⁵⁶Ca in the f7/2–p3/2–p1/2–f5/2 shell model with a surface delta force

⁵⁶Ca is modelled as 16 neutrons outside an inert ⁴⁰Ca core, in the finite basis of the orbits 0f7/2, 1p3/2, 1p1/2 and 0f5/2 at ε = 0, 2.1, 4 and 6.5 MeV. They interact only through the surface delta force −4πA δ(Ω₁₂), with all radial integrals set to 1 and A = 0.5 MeV. Bound the ground-state energy E, the lowest of 565 levels.

After allowing for any numerical error, bounds are rounded outwards (lower ones down, upper ones up). Gaps come from the printed numbers, and each set of other percentages is rounded to sum to 100%, counting any unlisted rest.

Some diagonal elements of the interaction V, in MeV:
p3/2–p3/2, J = 0, 2: −1.00, −0.20
p3/2–p1/2, J = 1, 2: 0, −0.40
p3/2–f5/2, J = 1…4: 0, −0.17, 0, −0.57
p1/2–p1/2, J = 0: −0.50
p1/2–f5/2, J = 2, 3: −0.60, 0
f5/2–f5/2, J = 0, 2, 4: −1.50, −0.34, −0.14
Between J = 0 pairs in f7/2, p3/2, p1/2, f5/2, V ≈ [−2.00, −1.41, −1.00, −1.73; −1.41, −1.00, −0.71, −1.22; −1.00, −0.71, −0.50, −0.87; −1.73, −1.22, −0.87, −1.50].

Average over all determinants of (f7/2)⁸ (p3/2)⁴ (p1/2)² (f5/2)². Pair counts times means of the unrounded V are 28·(−0.2857) for f7/2–f7/2, 32·(−0.2500) for f7/2–p3/2, 16·(−0.2500) for f7/2–p1/2, 16·(−0.2500) for f7/2–f5/2, 6·(−0.3333) for p3/2–p3/2, 8·(−0.2500) for p3/2–p1/2, 8·(−0.2500) for p3/2–f5/2, 1·(−0.5000) for p1/2–p1/2, 4·(−0.2500) for p1/2–f5/2 and 1·(−0.3000) for f5/2–f5/2. With Σε = 29.4, this centroid gives E ≤ −2.39.

H is the sum over 120 pairs of V + (ε₁ + ε₂)/15, whose lowest eigenvalues are at least −4.657 (J = 0), −2.990 (J = 2), −1.630 (J = 4), −0.487 (J = 6), 0.037 (J = 2), 0.038 (J = 4) and 0.103 (J = 6). So E ≥ 120·(−4.657) ≥ −558.84. By Yang's bound one pair state holds at most 16·6/(2·20) = 12/5 pairs, so filling the multiplets gives E ≥ (12/5)·(−4.657) + 12·(−2.990) + (108/5)·(−1.630) + (156/5)·(−0.487) + 12·0.037 + (108/5)·0.038 + (96/5)·0.103 ≥ −94.22.

Minimizing ⟨H⟩ over two-body density matrices that obey necessary conditions gives a lower bound. Coupled to good angular momentum, the matrix has 94 entries. D, Q and G require ⟨O†O⟩ ≥ 0 for O = aa, a†a† and a†a, and T1 and T2 require ⟨O†O + OO†⟩ ≥ 0 for a†a†a† and a†a†a, in blocks labelled by the rank of O. Where a row's optimum clearly violates a block not yet imposed, one is named.
conditions | blocks, largest size | E ≥ | gap | violated eigenvalue | time
D | 7, 8 | −558.784 | 24443% | G(1): −13 | 30 ms
DQ | 14, 8 | −19.801 | 668% | G(1): −0.85 | 60 ms
DG | 15, 13 | −5.779 | 49% | Q(0): −0.32 | 0.1 s
DQG | 22, 13 | −4.738 | 3.6% | T2(5/2): −0.0048 | 0.1 s
+T1 | 31, 28 | −4.738 | 3.6% | T2(5/2): −0.0048 | 0.3 s
+T2 | 41, 89 | −4.682 | 1.1% | – | 3 s
From above, Hartree–Fock (0.2 s) gives −2.888, seniority 0 (9 states, 9 ms) gives −4.582 and diagonalization (565 states, 70 ms) gives −4.657. So −4.682 ≤ E ≤ −4.657 MeV, with the lower bound from the +T2 row, whose own certificate isn't printed. Gaps to that upper bound are shares of 2.267 MeV, the trial state's gain below the centroid.

In the trial state, the DQG certificate's squares make up its gap of 0.081 MeV (G 51%, Q 49%). Of its 8 G blocks, these matter most. Listed, from unrounded values, are the lowest eigenvalue at the DQ optimum, the MeV lost if the block is dropped, its squares' value in the trial state, and the main transitions in its leading square.
block | eigenvalue | loss | value | transitions
(1) | −0.85 | 0.69 | 0.01 | 52% f7/2→f7/2, 32% f5/2→f7/2, 6% p3/2→p3/2
(3) | −0.85 | 0.65 | 0.02 | 32% p1/2→f7/2, 15% f7/2→f7/2, 14% p3/2→f7/2
(2) | −0.54 | 0.060 | 0.01 | 37% f5/2→f7/2, 21% f5/2→p3/2, 16% f5/2→p1/2
(4) | −0.41 | 0.034 | 0.003 | 54% f5/2→f7/2, 36% f5/2→p3/2, 6% p1/2→f7/2
(5) | −0.85 | 0.013 | 0.01 | 48% p3/2→f7/2, 25% f7/2→f7/2, 23% f7/2→p3/2

The orbits' occupations (uncertified), and the number of pairs in the fullest J = 0 state, with I the total spin:
optimum | f7/2 | p3/2 | p1/2 | f5/2 | pairs | ⟨I²⟩
DQ | 7.39 | 3.54 | 1.63 | 3.45 | 6.39 | −68.1
DQG | 7.91 | 3.91 | 1.89 | 2.29 | 1.46 | 0.02
+T1 | 7.91 | 3.91 | 1.89 | 2.29 | 1.46 | 0.02
+T2 | 7.91 | 3.91 | 1.89 | 2.28 | 1.45 | 0.03
Hartree–Fock | 8.00 | 4.00 | 1.97 | 2.03 | 1.00 | 5.2
seniority 0 | 7.91 | 3.91 | 1.89 | 2.28 | 1.48 | 0
diagonalization | 7.91 | 3.92 | 1.89 | 2.28 | 1.46 | 0

Neighbouring nuclei, with the same H, have these two lower bounds and upper bound:
nucleus | DQG | +T2 | E ≤
⁵⁴Ca | −9.58 | −9.38 | −9.33
⁵⁵Ca | −7.19 | −6.98 | −6.00
⁵⁶Ca | −4.74 | −4.69 | −4.65
⁵⁷Ca | −2.25 | −2.08 | −1.16
⁵⁸Ca | 0.27 | 0.27 | 0.28
Removing a neutron from ⁵⁶Ca changes E by −2.33 to −1.31 MeV. E(⁵⁵Ca) + E(⁵⁷Ca) − 2E(⁵⁶Ca) is between 0.24 and 2.22, so ⁵⁶Ca lies below its neighbours' mean.